An exciton moving across a magnetic field

An electron and a hole with mass ratio m_h/m_e = 1 have pseudomomentum K = 0.25 across a field B = 0.5, which puts their guiding centres K/B = 0.5 apart. In units with reduced mass and Coulomb coupling 1, their relative motion has H = ½p² + 0.03125(x − 0.5)² + 0.03125y² − 1/r. Enclose E, the lowest level with odd parity under y → −y and even parity under z → −z, in the 3D continuum.

Bounds, including intermediate ones, are rounded outwards (lower ones down, upper ones up). Gaps and percentages come from the printed numbers.

Expanded, H = H₀ − 1/r with H₀ = ½p² + 0.03125ρ² − 0.03125x + 0.0078125, where ρ² = x² + y². Its normal modes have Ω = 0.25 along x; Ω = 0.25 along y, with one quantum of 0.25 for the odd parity, and motion along z is free. So its spectrum in the sector starts at E₀ = 0.5.

Dropping the harmonic terms leaves the Coulomb level n = 2, so E ≥ −1/8. Giving 0.285p² to the attraction puts its level n = 2 at −0.125/0.57. Then H₀ − 0.285p² starts at 0.5·√0.43 ≥ 0.3278. Together, E ≥ 0.1085. From above, the trial function r e^(−λr) with nℓ, abs(m) = 2p, 1 has ⟨H⟩ = 0.5λ² − 0.5λ + 0.0078125 + 0.1875/λ², and λ = 0.94 gives E ≤ 0.1919.

To prove E ≥ ε, show that H − ε has no negative eigenvalue. For a share t of the kinetic energy, write H − ε = [t(p² + λ²)/2 − 1/r] + W. The bracket is diagonal in the Sturmians, which are Coulomb functions with the common exponent λ and ⟨1/r⟩ = 1. Its entries are tλn − 1, with n = radial nodes + ℓ + 1, so only the first few are negative. If W ≥ 0, then W ≥ WP(PWP)⁻¹PW for any projector P (Aronszajn), and with P on a few Sturmians that leaves a finite matrix. For one function φ, with w = ⟨s, Wφ⟩ on each Sturmian s, the determinant changes sign, so that one negative eigenvalue is lifted, if ⟨φ, Wφ⟩ + Σw²/(tλn − 1) < 0. Sturmians left out of a table have w = 0.

Take t = 0.456, λ = 1 and ε = 0.14. Then H₀ − 0.228p² starts at 0.5·√0.544 ≥ 0.36878. That is at least ε + tλ²/2 = 0.368, so W ≥ 0. For the single Sturmian φ with nℓ, abs(m) = 2p, 1,
  Wφ = [1.088/r − 0.6321875 + 0.03125ρ² − 0.03125x]φ.
The table has each operator's element between s and φ at λ = 1. By scaling, w is their sum with the weights −0.6321875, 0.03125 and −0.03125, plus 1.088 for s = φ.
s (nℓ, abs(m)) | overlap | ρ² | x | w | tλn − 1 | w²/(tλn − 1)
2p, 1 | 2 | 12 | 0 | 0.1986 | −0.088 | −0.4482
3p, 1 | −1 | −18 | 0 | 0.06969 | 0.368 | 0.01320
3d, 2 | 0 | 0 | −3 | 0.09375 | 0.368 | 0.02388
4p, 1 | 0 | 18√10/5 | 0 | 0.3558 | 0.824 | 0.1536
4d, 2 | 0 | 0 | √6/2 | −0.03827 | 0.824 | 0.0018
4f, 1 | 0 | −8√15/5 | 0 | −0.1936 | 0.824 | 0.04549
5p, 1 | 0 | −6√5/5 | 0 | −0.08385 | 1.28 | 0.005493
5f, 1 | 0 | 2√30/5 | 0 | 0.06847 | 1.28 | 0.003663
The last column and ⟨φ, Wφ⟩ = 0.1986 add up to −0.0025 < 0. That lifts the bracket's only negative entry, so E ≥ 0.14.

A mixture φ = Σ c·s does better, at t = 0.39, λ = 1.1 and ε = 0.15. Then H₀ − 0.195p² starts at 0.5·√0.61 ≥ 0.39051. That covers ε + tλ²/2 = 0.38595. With ⟨X⟩ for ⟨s, Xφ⟩ at λ = 1.1,
  w = ⟨s, Wφ⟩ = 0.671·n·c − 0.7471875⟨1⟩ + 0.03125⟨ρ²⟩ − 0.03125⟨x⟩.
s (nℓ, abs(m)) | c | ⟨1⟩ | ⟨ρ²⟩ | ⟨x⟩ | w | tλn − 1 | w²/(tλn − 1)
2p, 1 | 15 | 30.000 | 162.60 | 2.4793 | 2.7181 | −0.142 | −52.029
3p, 1 | −3 | −20.381 | −256.64 | −3.7190 | 1.2856 | 0.287 | 5.7588
3d, 2 | −1 | −2.72727 | −27.0473 | −44.7147 | 0.57689 | 0.287 | 1.1596
4p, 1 | −1 | 0.67583 | 151.71 | 2.3521 | 1.4785 | 0.716 | 3.0530
4d, 2 | 0 | 1.11340 | 33.1261 | 21.1156 | −0.45659 | 0.716 | 0.291
4f, 3 | 0 | 0 | 0 | 4.9587 | −0.15496 | 0.716 | 0.0335
4f, 1 | 1 | 3.6364 | −53.968 | −1.2803 | −1.6796 | 0.716 | 3.9400
5p, 1 | 0 | 1.9285 | 3.2218 | −0.55440 | −1.3229 | 1.145 | 1.5284
5d, 2 | 0 | 0 | −17.707 | 3.5407 | −0.66399 | 1.145 | 0.38505
5f, 3 | 0 | 0 | 0 | −1.75316 | 0.054786 | 1.145 | 0.00262
5f, 1 | 0 | −1.28565 | −7.62191 | 0.452663 | 0.70829 | 1.145 | 0.43814
5g, 2 | 0 | 0 | 8.5191 | −6.0490 | 0.45525 | 1.145 | 0.181
6p, 1 | 0 | 0 | −38.534 | 0 | −1.2042 | 1.574 | 0.92128
6d, 2 | 0 | 0 | 3.6144 | −3.1047 | 0.20997 | 1.574 | 0.0280
6f, 1 | 0 | 0 | 29.640 | 0 | 0.92625 | 1.574 | 0.54507
6g, 2 | 0 | 0 | −2.6940 | 1.9129 | −0.14397 | 1.574 | 0.0132
6h, 1 | 0 | 0 | −24.0957 | 0 | −0.75299 | 1.574 | 0.36022
7p, 1 | 0 | 0 | 11.290 | 0 | 0.35281 | 2.003 | 0.0621
7f, 1 | 0 | 0 | −9.3401 | 0 | −0.29188 | 2.003 | 0.0425
7h, 1 | 0 | 0 | 6.9558 | 0 | 0.21737 | 2.003 | 0.0236
Here Σ cw = 33.18 and the last column sums to −33.26. Their total is negative, so E ≥ 0.15.

Now P takes all Sturmians with n ≤ N. The upper bound is Rayleigh–Ritz's in the same shells, with its own λ, and both are checked in interval arithmetic.
N | functions | λ | t | lower | upper | gap/binding | seconds, given λ
2 | 1 | 1 | 0.456 | 0.140 | 0.192 | 0.15 | 0.04
3 | 3 | 1.4 | 0.283 | 0.1459 | 0.170 | 0.070 | 0.05
4 | 7 | 1.2 | 0.35 | 0.1498 | 0.1580 | 0.024 | 0.02
6 | 22 | 1.2 | 0.347 | 0.15357 | 0.15446 | 0.0026 | 0.04
8 | 50 | 1.2 | 0.347 | 0.153976 | 0.154095 | 3.4e-4 | 0.08
11 | 125 | 1.5 | 0.248 | 0.1540585 | 0.1540630 | 1.3e-5 | 0.2
15 | 308 | 1.5 | 0.248 | 0.15406118 | 0.15406129 | 3.2e-7 | 1
λ and t are only roughly tuned in each row, so a row can do worse than an earlier bound. The binding energy obeys 0.34593871 ≤ E₀ − E ≤ 0.34593882, and relative gaps use its lower end. The earlier lower bounds fall short of the best upper one by 81% (free atom), 13% (shared kinetic energy), 4.1% (one-function projection) and 1.2% (mixture).

Perturbation theory from −1/8 adds 97/128 at first order, and −6.6 (ℓ = 1), −39/512 (ℓ = 2) and −0.65 (ℓ = 3) at second order. Its total, −6.69, is below the best lower bound by 1980% of the binding energy.

Keeping only the lowest angular momenta, at N = 11 and the same λ, with t searched afresh:
max ℓ | its weight in ψ at N = 15 (uncertified) | lower | upper
1 | 0.9598 | 0.1456 | 0.169
2 | 0.0120 | 0.1493 | 0.165
3 | 0.0261 | 0.15346 | 0.1553
4 | 5.3e-4 | 0.15367 | 0.15493
5 | 0.0014 | 0.153993 | 0.15419

The best Ritz function's moments (uncertified), with the first trial's in brackets, are ⟨1/r⟩ ≈ 0.431 (0.470), ⟨x²⟩ ≈ 1.56 (1.70), ⟨y²⟩ ≈ 4.43 (5.09), ⟨z²⟩ ≈ 2.66 (1.70) and ⟨x⟩ ≈ 0.275 (0).

Varying K/B, which leaves E₀ the same:
K/B | binding at least | at most
0.05 | 0.34944 | 0.34945
0.3 | 0.34819 | 0.34820
0.5 | 0.34593 | 0.34594
0.65 | 0.34351 | 0.34352

The sector's lowest level of H + gx is concave in g, and its slope is the mean ⟨x⟩. So the chords between lower bounds at ±g and E ≤ 0.15406129 enclose that mean.
g | lower at g | lower at −g | mean ≥ | ≤
0.009 | 0.15617291 | 0.15122541 | 0.234 | 0.316
0.0009 | 0.15430477 | 0.15381034 | 0.2705 | 0.2789
0.00009 | 0.15408586 | 0.15403641 | 0.2730 | 0.2765
The exciton's velocity is dE/dK = 0.125·(0.5 − ⟨x⟩), so 0.02793 ≤ dE/dK ≤ 0.02838, against 0.0625 without the field.